A sum of squares for a cluster–Ising model on a graph of five sites and five bonds

Each site has a spin ½ with Pauli matrices X, Y, Z, and a string is a product of these. Enclose the lowest eigenvalue E₀ of
  H = −4X₁Z₂Z₃ − 4Z₁X₂Z₃ − 3Z₁Z₂X₃Z₄ − 3Z₃X₄Z₅ − 4Z₄X₅ − 2X₁X₂ − 2X₁X₃ − 2X₂X₃ − 2X₃X₄ − 2X₄X₅

Bounds are rounded outwards (lower ones down, upper ones up). Unless stated otherwise, percentages come from the rounded numbers as printed.

Giving each term its own lowest eigenvalue, E₀ ≥ −28. The aim is to write the energy as a constant plus squares A†A, whose means cannot be negative. H is unchanged by the site permutation (1 2). Average the ground state over the group that this generates, and write ≃ between operators that then have equal means. Then H ≃ −8Z₁X₂Z₃ − 3Z₁Z₂X₃Z₄ − 3Z₃X₄Z₅ − 4Z₄X₅ − 2X₁X₂ − 4X₁X₃ − 2X₃X₄ − 2X₄X₅. In A†A, two strings with real coefficients leave a cross term only if they commute, and a relative factor i reverses that. Take
  A₁ = 4 − 5X₄X₅ − 4iY₄ + iX₃Y₄X₅ + X₃X₅ − 3Y₁Y₃Z₄
    A₁†A₁ = 68 − 40X₄X₅ − 24Y₁Y₃Z₄ − 40Z₄X₅ + 10X₃Z₄ − 10X₃X₄ + 24Y₁Y₃X₄
  A₂ = 3Z₁Z₂X₃Z₄ − 6X₁X₂ − 6iY₁Z₃ − 3iX₁Y₃X₄Z₅ − 2Y₁Y₃Z₄
    A₂†A₂ = 94 + 36Y₁Y₂X₃Z₄ − 18Y₁Z₂Z₃Y₄Z₅ − 12X₁Z₂Z₃ − 72Z₁X₂Z₃ − 36Z₁X₃X₄Z₅ − 24X₃Z₄ ≃ 94 + 36Y₁Y₂X₃Z₄ − 18Y₁Z₂Z₃Y₄Z₅ − 84Z₁X₂Z₃ − 36Z₁X₃X₄Z₅ − 24X₃Z₄
  A₃ = 5 − Z₃X₄Z₅ − 10X₁X₃ + 2X₂X₃ − 6iZ₂Y₃ − 3iY₁Z₂Z₄ + X₁X₄ − X₂X₄
    A₃†A₃ = 177 − 10Z₃X₄Z₅ − 100X₁X₃ + 20X₂X₃ + 10X₁X₄ − 10X₂X₄ + 12Z₂X₃X₄Z₅ + 6Y₁Z₂Z₃Y₄Z₅ − 2X₁Z₃Z₅ + 2X₂Z₃Z₅ − 42X₁X₂ − 120X₁Z₂Z₃ − 60Z₁Z₂X₃Z₄ − 24X₃X₄ + 24X₁X₂X₃X₄ − 12Y₁Y₂X₃Z₄ + 36Y₁Y₃Z₄ + 12Y₂Y₃X₄ ≃ 177 − 10Z₃X₄Z₅ − 80X₁X₃ + 12Z₁X₃X₄Z₅ + 6Y₁Z₂Z₃Y₄Z₅ − 42X₁X₂ − 120Z₁X₂Z₃ − 60Z₁Z₂X₃Z₄ − 24X₃X₄ + 24X₁X₂X₃X₄ − 12Y₁Y₂X₃Z₄ + 36Y₁Y₃Z₄ + 12Y₁Y₃X₄
  A₄ = 2X₁X₂ − 6X₃X₄ + 3iY₂Z₃ − 4iY₃Z₅ − 2iX₃Y₄X₅
    A₄†A₄ = 69 − 24X₁X₂X₃X₄ − 12X₁Z₂Z₃ − 36Y₂Y₃X₄ − 48Z₃X₄Z₅ − 24Z₄X₅ + 16Z₃Y₄Y₅ ≃ 69 − 24X₁X₂X₃X₄ − 12Z₁X₂Z₃ − 36Y₁Y₃X₄ − 48Z₃X₄Z₅ − 24Z₄X₅ + 16Z₃Y₄Y₅
Let W = 3A₁†A₁ + A₂†A₂ + 3A₃†A₃ + 3A₄†A₄, and compare it with the energy term by term:
operator | coefficient in W | in 60H
Z₁X₂Z₃ | −84 + 3·(−120) + 3·(−12) = −480 | −480
Z₁Z₂X₃Z₄ | 3·(−60) = −180 | −180
Z₃X₄Z₅ | 3·(−10) + 3·(−48) = −174 | −180
Z₄X₅ | 3·(−40) + 3·(−24) = −192 | −240
X₁X₂ | 3·(−42) = −126 | −120
X₁X₃ | 3·(−80) = −240 | −240
X₃X₄ | 3·(−10) + 3·(−24) = −102 | −120
X₄X₅ | 3·(−40) = −120 | −120
Y₁Y₃Z₄ | 3·(−24) + 3·36 = 36 | 0
X₃Z₄ | 3·10 − 24 = 6 | 0
Y₁Y₃X₄ | 3·24 + 3·12 + 3·(−36) = 0 | 0
Y₁Y₂X₃Z₄ | 36 + 3·(−12) = 0 | 0
Y₁Z₂Z₃Y₄Z₅ | −18 + 3·6 = 0 | 0
Z₁X₃X₄Z₅ | −36 + 3·12 = 0 | 0
X₁X₂X₃X₄ | 3·24 + 3·(−24) = 0 | 0
Z₃Y₄Y₅ | 3·16 = 48 | 0
1 | 3·68 + 94 + 3·177 + 3·69 = 1036 | 0
So 60H ≃ W − 1036 − 6Z₃X₄Z₅ − 48Z₄X₅ + 6X₁X₂ − 18X₃X₄ − 36Y₁Y₃Z₄ − 6X₃Z₄ − 48Z₃Y₄Y₅. As ⟨W⟩ ≥ 0 and no string's mean exceeds 1 in size, E₀ ≥ (−1036 − 6 − 48 − 6 − 18 − 36 − 6 − 48)/60 = −301/15 ≥ −20.0667.

For an upper bound, start from the state with Z₁X₂Z₃ = X₁Z₂Z₃ = Z₁Z₂X₃Z₄ = Z₄X₅ = Z₃X₄Z₅ = 1. With c = cos θ and s = sin θ, U = exp(iθG/2) has U†PU = cP + i·sPG if P anticommutes with G. Apply U in turn for
  G = Y₁Z₃, c₁ = 24/25, s₁ = −7/25
  G = Y₁Z₂Z₄, c₂ = 24/25, s₂ = −7/25
  G = Z₁Y₃, c₃ = 40/41, s₃ = −9/41
Only products of the fixed strings have nonzero means in the starting state, so ⟨X₁Z₂Z₃⟩ = c₁c₂ = 576/625, ⟨Z₁X₂Z₃⟩ = c₁c₃ + s₁s₂s₃ = 23559/25625, ⟨Z₁Z₂X₃Z₄⟩ = ⟨Z₃X₄Z₅⟩ = c₂c₃ = 192/205, ⟨Z₄X₅⟩ = 1, ⟨X₁X₂⟩ = −s₁c₃ + c₁s₂s₃ = 8512/25625, ⟨X₁X₃⟩ = −s₂ = 7/25, ⟨X₂X₃⟩ = s₁s₂c₃ − c₁s₃ = 1472/5125, ⟨X₃X₄⟩ = ⟨X₄X₅⟩ = 0. This gives ⟨H⟩ = −4·(576/625) − 4·(23559/25625) − 3·(192/205) − 3·(192/205) − 4 − 2·(8512/25625) − 2·(7/25) − 2·(1472/5125) ≤ −18.7822.

Hence −20.0667 ≤ E₀ ≤ −18.7822, a gap of 6.8% of the trial energy's depth below the spectrum's mean (at 0). Numerically (uncertified) E₀ ≈ −18.9835, so the lower bound has 84% of the slack. Of the unrounded lower bound's slack in the ground state, in shares rounded to add up, the squares in turn hold 5%, 3%, 22%, 10%, and the leftover terms 60%.